An electron in a layer with a Coulomb-like wall potential and an electric field: hypervirial bounds

In effective atomic units, H = −½ d²/dz² − 1/z + z acts in the 1D continuum region 0 < z < 3, with ψ = 0 on both walls. The electric force is 1, towards the left wall. Use moments of the density to locate E, the second level, and its force on the wall at z = R = 3, meaning −∂E/∂R at fixed potential.

Bounds, including intermediate ones, are rounded outwards (lower ones down, upper ones up). Gaps come from the printed numbers.

With z = 3x and e = 18E, u = ψ obeys −u″ + Qu = eu, where Q = −6/x + 54x. Let ∫u² dx = 1 and w = u′(1)². For g(0) = 0, the commutator with g∂ + ∂g gives ⟨Dg⟩ = g(1)w, where Dg = ½g‴ + 2(e − Q)g′ − Q′g. So
  g = x: w = 2e + 6⟨1/x⟩ − 162⟨x⟩
  g = x²: w = 4e⟨x⟩ + 18 − 270⟨x²⟩
  g = x³: w = 6e⟨x²⟩ + 3 + 30⟨x⟩ − 378⟨x³⟩
  g = x⁴: w = 8e⟨x³⟩ + 12⟨x⟩ + 42⟨x²⟩ − 486⟨x⁴⟩
  g = x⁵: w = 10e⟨x⁴⟩ + 30⟨x²⟩ + 54⟨x³⟩ − 594⟨x⁵⟩
  g = x⁶: w = 12e⟨x⁵⟩ + 60⟨x³⟩ + 66⟨x⁴⟩ − 702⟨x⁶⟩
  g = x⁷: w = 14e⟨x⁶⟩ + 105⟨x⁴⟩ + 78⟨x⁵⟩ − 810⟨x⁷⟩
If Dg > 0 inside and g(1) ≤ 0, the two sides have opposite signs, so no level has that e. Dg is linear in e, so checking two energies excludes all between. The windows below are placed knowing the levels, from local-energy bounds.

g = −14x² + 108x³ − 318x⁴ + 458x⁵ − 327x⁶ + 93x⁷ has g(1) = 0 and
  x·Dg = e(−56x² + 648x³ − 2544x⁴ + 4580x⁵ − 3924x⁶ + 1302x⁷) + 72x − 576x² + 4164x³ − 35712x⁴ + 142731x⁵ − 264798x⁶ + 229554x⁷ − 75330x⁸.
At e = 22 that is 72x − 1808x² + 18420x³ − 91680x⁴ + 243491x⁵ − 351126x⁶ + 258198x⁷ − 75330x⁸, which stays above 0.33x on 0 < x < 1, coming closest near x = 0.38.
At e = 25 that is 72x − 1976x² + 20364x³ − 99312x⁴ + 257231x⁵ − 362898x⁶ + 262104x⁷ − 75330x⁸, which stays above x on 0 < x < 1, coming closest near x = 0.10.
This excludes 22 ≤ e ≤ 25.

g = 2x − 83x² + 579x³ − 1613x⁴ + 2188x⁵ − 1456x⁶ + 383x⁷ has g(1) = 0 and
  x·Dg = e(4x − 332x² + 3474x³ − 12904x⁴ + 21880x⁵ − 17472x⁶ + 5362x⁷) + 12 + 243x − 2310x² + 20304x³ − 188070x⁴ + 728037x⁵ − 1269798x⁶ + 1022112x⁷ − 310230x⁸.
At e = 31 that is 12 + 367x − 12602x² + 127998x³ − 588094x⁴ + 1406317x⁵ − 1811430x⁶ + 1188334x⁷ − 310230x⁸, which stays above 1.1 on 0 < x < 1, coming closest near x = 0.45.
At e = 37 that is 12 + 391x − 14594x² + 148842x³ − 665518x⁴ + 1537597x⁵ − 1916262x⁶ + 1220506x⁷ − 310230x⁸, which stays above 0.14 on 0 < x < 1, coming closest near x = 0.75.
This excludes 31 ≤ e ≤ 37.

Local-energy bounds show that the second level is the only one between e = 37 and 72, with the next Δ ≈ 47.0 higher. For each degree of g, linear programs extend chains of excluded windows inwards from those two values until the steps become small, each aimed part of the way to the known level and checked exactly. On what is left, any g with g(1) = 1 puts w between the extremes of Dg.
degree | new windows | e ≥ | e ≤ | gap/Δ | w ≥ | w ≤ | seconds
4 | 0 | 37 | 72 | 0.74 | – | – | 0.05
6 | 0 | 37 | 72 | 0.74 | – | – | 0.06
8 | 2 | 38 | 72 | 0.72 | – | – | 0.1
10 | 11 | 46 | 60 | 0.30 | 28 | 51 | 0.4
12 | 10 | 47.8 | 54.0 | 0.13 | 29 | 41 | 0.4
14 | 20 | 48.2 | 49.8 | 0.034 | 30.3 | 33.0 | 0.8
16 | 12 | 48.34 | 49.23 | 0.019 | 30.4 | 32.1 | 0.7
The best of these give 2.685 ≤ E ≤ 2.735, and the force w/(2R³) = w/54 lies between 0.562 and 0.595.

The eigenfunction has e ≈ 48.61, ⟨1/x⟩ ≈ 3.155, ⟨x⟩ ≈ 0.5260 and ⟨x²⟩ ≈ 0.3309 (uncertified), so the first relation reads w ≈ 97.22 + 18.93 − 85.21 ≈ 30.9.